A particle in a polyiamond of 42 triangles

·· ▲A ·· ▲B ▼C ▲D ·· ▲E ··
·· ▼F ▲G ▼H ▲I ▼J ▲K ▼L ▲M
·· ▲N ▼O ▲P ▼Q ▲R ▼S ▲T ··
▲U ▼V ▲W ▼X ▲Y ▼Z ▲a ▼b ··
▼c ▲d ▼e ▲f ▼g ▲h ▼i ▲j ··
·· ·· ▲k ▼l ▲m ▼n ▲o ▼p ··

These equilateral triangles of side 1 are joined along their common edges. Bound the lowest eigenvalue λ₁ of the continuum −∇² with hard walls. Where is the particle?

Bounds are rounded outwards (lower ones down, upper ones up), and the tabulated levels μ are rounded down. Gaps come from the printed bounds.

The area is 21√3/2, so Faber–Krahn gives λ₁ ≥ 0.9990. Along the three lattice directions, chord lengths ℓ are at most (6, 6, 4) in Y and g; (6, 5, 4) in G, O, P, R, X and Z; (5, 5, 4) in H, I and Q. Each chord costs at least π²/ℓ², |∇ψ|² is 2/3 of the three squared derivatives' sum, and no triangle, listed or not, has a smaller Σ1/ℓ² than the first, so λ₁ ≥ (2π²/3)(1/36 + 1/36 + 1/16) ≥ 0.7767.

Crouzeix–Raviart functions are linear on each triangle and match only at edge midpoints. Their lowest level μ obeys μu = 16u − 4s, where s sums u over the other edges of an edge's two triangles. By Collatz–Wielandt, the largest s/u for any positive u on the 52 inner edges bounds μ from below:

edge | u | s | s/u ≤
AF | 9 | 30 | 3.334
BC | 12 | 32 + 12 = 44 | 3.667
BH | 32 | 12 + 47 + 59 = 118 | 3.688
CD | 12 | 12 + 32 = 44 | 3.667
DJ | 32 | 12 + 59 + 48 = 119 | 3.719
EL | 13 | 35 + 13 = 48 | 3.693
FG | 30 | 9 + 47 + 54 = 110 | 3.667
GH | 47 | 32 + 30 + 54 + 59 = 175 | 3.724
GO | 54 | 30 + 47 + 45 + 77 = 199 | 3.686
HI | 59 | 32 + 47 + 59 + 81 = 219 | 3.712
IJ | 59 | 32 + 59 + 81 + 48 = 220 | 3.729
IQ | 81 | 59 + 59 + 93 + 91 = 302 | 3.729
JK | 48 | 32 + 59 + 35 + 53 = 179 | 3.730
KL | 35 | 13 + 48 + 53 + 13 = 127 | 3.629
KS | 53 | 48 + 35 + 74 + 40 = 197 | 3.717
LM | 13 | 13 + 35 = 48 | 3.693
NO | 45 | 54 + 36 + 77 = 167 | 3.712
NV | 36 | 45 + 29 + 58 = 132 | 3.667
OP | 77 | 54 + 45 + 93 + 95 = 287 | 3.728
PQ | 93 | 81 + 77 + 95 + 91 = 344 | 3.699
PX | 95 | 77 + 93 + 85 + 99 = 354 | 3.727
QR | 91 | 81 + 93 + 74 + 91 = 339 | 3.726
RS | 74 | 53 + 91 + 91 + 40 = 275 | 3.717
RZ | 91 | 91 + 74 + 97 + 77 = 339 | 3.726
ST | 40 | 53 + 74 + 22 = 149 | 3.725
Tb | 22 | 40 + 42 = 82 | 3.728
UV | 29 | 36 + 12 + 58 = 106 | 3.656
Uc | 12 | 29 + 14 = 43 | 3.584
VW | 58 | 36 + 29 + 85 + 65 = 215 | 3.707
WX | 85 | 95 + 58 + 65 + 99 = 317 | 3.730
We | 65 | 58 + 85 + 38 + 61 = 242 | 3.724
XY | 99 | 95 + 85 + 97 + 92 = 369 | 3.728
YZ | 97 | 91 + 99 + 92 + 77 = 359 | 3.702
Yg | 92 | 99 + 97 + 74 + 73 = 343 | 3.729
Za | 77 | 91 + 97 + 42 + 57 = 287 | 3.728
ab | 42 | 22 + 77 + 57 = 156 | 3.715
ai | 57 | 77 + 42 + 57 + 34 = 210 | 3.685
cd | 14 | 12 + 38 = 50 | 3.572
de | 38 | 65 + 14 + 61 = 140 | 3.685
ef | 61 | 65 + 38 + 74 + 49 = 226 | 3.705
fg | 74 | 92 + 61 + 49 + 73 = 275 | 3.717
fl | 49 | 61 + 74 + 21 + 26 = 182 | 3.715
gh | 73 | 92 + 74 + 57 + 48 = 271 | 3.713
hi | 57 | 57 + 73 + 48 + 34 = 212 | 3.720
hn | 48 | 73 + 57 + 26 + 23 = 179 | 3.730
ij | 34 | 57 + 57 + 12 = 126 | 3.706
jp | 12 | 34 + 10 = 44 | 3.667
kl | 21 | 49 + 26 = 75 | 3.572
lm | 26 | 49 + 21 + 26 = 96 | 3.693
mn | 26 | 48 + 26 + 23 = 97 | 3.731
no | 23 | 48 + 26 + 10 = 84 | 3.653
op | 10 | 12 + 23 = 35 | 3.500

So μ ≥ 16 − 4×97/26 = 14/13, from mn. Liu's bound 1/λ₁ ≤ 1/μ + (0.1893h)² allows for what such functions miss on triangles of side h. With h = 1 it gives λ₁ ≥ 1.036. From above, take a continuous piecewise linear ψ with these values on the lattice with h = 1/2, where dots lie on the wall:

         ·       ·   ·   ·       ·
       ·   ·   ·   2   2   ·   ·   ·
     ·   1   ·   5   6   5   ·   1   ·
       ·   3   7  10  10   7   3   1   ·
         ·   8  13  15  13   8   ·   ·   ·
       ·   8  14  18  18  13   7   ·
     ·   7  14  19  20  18  12   5   ·
   ·   5  11  17  20  19  15   7   ·
 ·   3   7  12  16  18  16  10   ·
   ·   3   6  10  14  14  11   5   ·
     ·   ·   ·   7  10   9   6   2   ·
           ·   2   4   5   4   2   ·
         ·   ·   ·   ·   ·   ·   ·

With Σψ² = 7355 and Σψψ′ = 20256 over neighbouring pairs, λ₁ ≤ 32(22065 − 20256)/(22065 + 20256) ≤ 1.368. On finer meshes, the same two methods give:

h | edges | μ | lower | upper | gap/upper | time
1/2 | 230 | 1.2245 | 1.211 | 1.359 | 11% | 10 ms
1/4 | 964 | 1.2586 | 1.255 | 1.309 | 4.1% | 20 ms
1/8 | 3944 | 1.272 | 1.271 | 1.292 | 1.6% | 70 ms
1/16 | 15952 | 1.27775 | 1.2775 | 1.2857 | 0.64% | 0.8 s (also bounding λ₂ to λ₅)

Given λ₂ ≥ 2.71 from the last mesh, Lehmann–Goerisch with 3401 quartic functions narrows this to 1.281551 ≤ λ₁ ≤ 1.281586.

From the largest down, the probabilities in the best trial state, and in brackets those of the Crouzeix–Raviart eigenvector at h = 1 (both uncertified), are Y 9.5% (8.7%), X 8.9% (8.2%), Z 8.0% (7.4%), P 7.8% (7.4%), Q 7.7% (7.4%), R 7.2% (6.9%), g 6.2% (6.0%), W 5.0% (4.5%), I 4.0% (4.2%), h 3.5% (3.3%), a 3.4% (3.4%), f 3.2% (3.5%) and the other 30 together 25.6% (29.1%).